Three bosons in a tilted box with a barrier, in one dimension

Three bosons (ħ = m = 1) move in the continuum between hard walls at x = ±8, in the potential v(x) = 0.2x + 4χ[−0.5, 0.5], where χ is 1 on its interval and 0 elsewhere. They have the Gaussian repulsion w(r) = 4 exp(−4r²). E is the lowest level, and E′ the second level.

Bounds, including those on one-particle levels and Onsager's cost, are rounded outwards (lower ones down, upper ones up). Gaps come from the printed numbers.

The lowest one-particle levels are:
orbital | free wavenumber | energy to first order in v | certified at least
1 | (1/16)π | 0.019 + 0.498 | −0.966
2 | (1/8)π | 0.077 + 0.006 | −0.488
3 | (3/16)π | 0.173 + 0.486 | −0.047
4 | (1/4)π | 0.308 + 0.025 | 0.498
Dropping w gives E ≥ −3 × 0.966 = −2.898.

Onsager: w is positive definite, so the three particles with countercharges 0.4, 0.5 and 0.2 at −6.75, −5 and −2.75 have energy ≥ 0, self-terms included. In place of their repulsion, v gains 0.4w(|x + 6.75|) + 0.5w(|x + 5|) + 0.2w(|x + 2.75|), at a cost of ½(3 + 0.4² + 0.5² + 0.2²)w(0) + 0.2w(1.75) + 0.1w(2.25) + 0.08w(4) ≤ 6.901. The new levels give E ≥ −3 × 0.204 − 6.901 = −7.513, worse than dropping w.

A preliminary trial state gives E ≤ −1.58. Bazley's inequality w ≥ P[P(w + c)⁻¹P]⁻¹P − c holds for any projection P and shift c > 0. If P keeps the orbital products with energy under the cutoff −1.58 + 3c, all others stay at or above −1.58, and a finite matrix gives the bound. Projected singly, the pairs in the orbitals (1,1,1), even or odd under exchange, would trade means for harmonic means:
pair | number | ⟨w⟩ | 1/⟨1/(w + 0.02)⟩ − 0.02
(1,1) even | 3 | 1.049 | 0.031
First order is about −2.898 + 3 × 1.049 ≈ 0.249. The cutoff −1.52 keeps four states and gives −2.765. The best trial state's main configurations in the first eight orbitals have these uncertified weights.
orbitals | energy | in that matrix's lowest state | in the best trial state
(1,1,2) | −2 × 0.966 − 0.488 = −2.420 | 0.0089 | 0.4009
(1,1,3) | −2 × 0.966 − 0.047 = −1.979 | 0.0001 | 0.2319
(1,1,1) | −3 × 0.966 = −2.898 | 0.9900 | 0.1883
(2,2,2) | −3 × 0.488 = −1.464 | left out | 0.0605
(1,2,3) | −0.966 − 0.488 − 0.047 = −1.501 | left out | 0.0241
(2,2,4) | −2 × 0.488 + 0.498 = −0.478 | left out | 0.0122
(3,3,3) | −3 × 0.047 = −0.141 | left out | 0.0116
all others | – | 0.0010 | 0.0705

Rayleigh–Ritz gives upper bounds, and gaps are relative to w's effect, 1.26.
c | cutoff | states | lower | upper | gap | time
0.02 | −1.52 | 4 | −2.77 | −1.14 | 129% | 40 ms
0.3 | −0.68 | 14 | −2.17 | −1.31 | 68% | 50 ms
0.7 | 0.52 | 37 | −1.89 | −1.53 | 29% | 50 ms
1.5 | 2.92 | 157 | −1.72 | −1.60 | 9.5% | 80 ms
3 | 7.42 | 617 | −1.654 | −1.631 | 1.8% | 0.32 s
5 | 13.42 | 1538 | −1.6410 | −1.6369 | 0.33% | 2.1 s
At the fixed cutoff 7.42, c = 0.15 gives −1.794, c = 1.5 gives −1.670, c = 3 gives −1.654 and c = 3.3 gives only the omitted states' 7.42 − 3 × 3.3 = −2.48. Altogether −1.6410 ≤ E ≤ −1.6369.

The same method encloses the other states.
state | bound without w | main orbitals and weight | lower | upper | minus E
second level | −2.420 | (1,2,2), 26% | −1.183 | −1.152 | [0.4539, 0.4890]
third level | −1.979 | (1,1,5), 59% | −0.8320 | −0.8253 | [0.8049, 0.8157]

Other repulsions give:
w | E | E′ − E
0.4 exp(−4r²) | [−2.6172, −2.6144] | [0.4341, 0.4394]
exp(−4r²) | [−2.312, −2.300] | [0.396, 0.419]
2 exp(−4r²) | [−1.988, −1.967] | [0.392, 0.436]
6 exp(−4r²) | [−1.491, −1.473] | [0.476, 0.567]